Lowest level of a polyomino of 14 squares with free and attractive walls

A · · · ·
B C D E ·
F G H I J
K L M N ·

In the union of these 14 unit squares, a particle has the energy ∫|∇ψ|² + ∮αψ², so that ∂ψ/∂n + αψ = 0 on the boundary. Here α = −2 along the bottom of KLMN; and α = 0 (free, or Neumann) on every other wall. Bound the lowest eigenvalue λ, in the continuum. Where is the coarse lower bound's slack?

Bounds are rounded outwards (lower ones down, upper ones up). Gaps come from the printed bounds.

A constant ψ gives λ ≤ (−2×4)/14 = −4/7. Along a straight run of squares, the energy per unit probability is at least the lowest level of an interval with the same length and end coefficients.

direction | runs | length | α at the ends | level ≥
along x | A | 1 | 0, 0 | 0
along x | BCDE, KLMN | 4 | 0, 0 | 0
along x | FGHIJ | 5 | 0, 0 | 0
along y | ABFK | 4 | −2, 0 | −4.0001
along y | CGL, DHM, EIN | 3 | −2, 0 | −4.0001
along y | J | 1 | 0, 0 | 0

No square's two runs are cheaper than A's, so slicing gives λ ≥ −4.0001.

From above, try a piecewise bilinear ψ with these corner values:

 0  0  ·  ·  ·  ·
 0  0  0  0  0  ·
 0  0  0  0  0  0
 2  2  2  2  1  0
17 17 17 17 17  ·

Summed over A to N, ∫|∇ψ|² = (0 + 0 + 0 + 0 + 0 + 24 + 24 + 24 + 16 + 4 + 1350 + 1350 + 1350 + 1444)/6 = 931 and ∫ψ² = (0 + 0 + 0 + 0 + 0 + 48 + 48 + 48 + 28 + 4 + 3924 + 3924 + 3924 + 3802)/36 = 875/2. The integral of ψ² is 1156 where α = −2. So λ ≤ −2762/875 ≤ −3.156.

Hersch's method gives each shared edge its own number p, and adds p∫ψ² over that edge to the energy on one side and −p∫ψ² on the other, which changes nothing in total. Each square then separates into intervals with these Robin coefficients at their ends (α at walls), and λ is at least the lowest square's level. The table gives each interval's two coefficients and its ground state, with rounded constants and coordinates measured within the square, and adds up the exact levels, each rounded down.

square | x ends: ground state | y ends: ground state | level ≥
A | (0, 0): 1 | (−1.926, 0): cosh(2.00(1−y)) | −3.9926
B | (0, −0.074): cosh(0.275x) | (−1.978, 1.926): cosh(1.98(1−y) + 2.1) | −0.0759 − 3.9166 = −3.9925
C | (0.074, −0.021): cos(0.225x − 0.32) | (−1.94, 0): cosh(2.01(1−y)) | 0.0505 − 4.0434 = −3.9929
D | (0.021, 0.331): cos(0.566x − 0.037) | (−2.013, 0): cosh(2.08(1−y)) | 0.3205 − 4.3148 = −3.9943
E | (−0.331, 0): cosh(0.609(1−x)) | (−1.821, 0): cosh(1.90(1−y)) | −0.3710 − 3.6242 = −3.9952
F | (0, 0.003): cos(0.0547x) | (−1.999, 1.978): cosh(2.00(1−y) + 2.6) | 0.0029 − 3.9976 = −3.9947
G | (−0.003, 0.016): cos(0.114x + 0.026) | (−2.001, 1.94): cosh(2.00(1−y) + 2.1) | 0.0128 − 4.0087 = −3.9959
H | (−0.016, −0.069): cosh(0.294x − 0.055) | (−1.977, 2.013): sinh(1.98(1−y) + 2.3) | −0.0864 − 3.9058 = −3.9922
I | (0.069, 1.926): sin(1.11(1−x) + 0.52) | (−2.281, 1.821): cosh(2.29(1−y) + 1.1) | 1.2321 − 5.2274 = −3.9953
J | (−1.926, 0): cosh(2.00(1−x)) | (0, 0): 1 | −3.9926
K | (0, 0.005): cos(0.0707x) | (−2, 1.999): cosh(2.00(1−y) + 4.1) | 0.0049 − 4.0001 = −3.9952
L | (−0.005, 0.009): cos(0.0628x + 0.079) | (−2, 2.001): sinh(2.00(1−y) + 4.1) | 0.0039 − 4.0000 = −3.9961
M | (−0.009, 0.015): cos(0.0765x + 0.12) | (−2, 1.977): cosh(2.00(1−y) + 2.6) | 0.0058 − 4.0018 = −3.9960
N | (−0.015, 0): cosh(0.123(1−x)) | (−2, 2.281): sinh(2.00(1−y) + 1.4) | −0.0151 − 3.9803 = −3.9954

Hence λ ≥ −3.9961, set by L. Subdividing tightens this. Each row below uses the optimal p on its grid for the lower bound, and Rayleigh–Ritz with piecewise biquadratic functions for the upper one. Graded parts grow as 1:3:5:… from both ends.

parts per side | numbers p | functions | lower | upper | gap/(−upper) | time
1 | 19 | 75 | −3.9956 | −3.9310 | 1.6% | 10 ms
2 equal | 94 | 261 | −3.9945 | −3.9879 | 0.17% | 20 ms
4 graded | 412 | 969 | −3.9938 | −3.9922 | 0.040% | 40 ms
8 graded | 1720 | 3729 | −3.99345 | −3.99326 | 0.0048% | 0.1 s
16 graded | 7024 | 14625 | −3.993376 | −3.993341 | 0.00088% | 0.9 s

With undivided squares, the best p makes all 14 levels equal, and their Lagrange multipliers act as probabilities. On the best trial state the 14 inequalities have a total slack of −3.993341 − (−3.9956) ≈ 0.0023. The shares, uncertified, are:

square | multiplier | trial probability | slack
K | 25.1% | 25.4% | 0.1%
L | 24.9% | 25.0% | 0.2%
M | 24.4% | 24.4% | 0.7%
N | 23.9% | 23.5% | 30.5%
H | 0.5% | 0.4% | 1.4%
I | 0.3% | 0.3% | 23.8%
J | <0.1% | <0.1% | 43.1%
the other seven together | 0.9% | 1.0% | 0.2%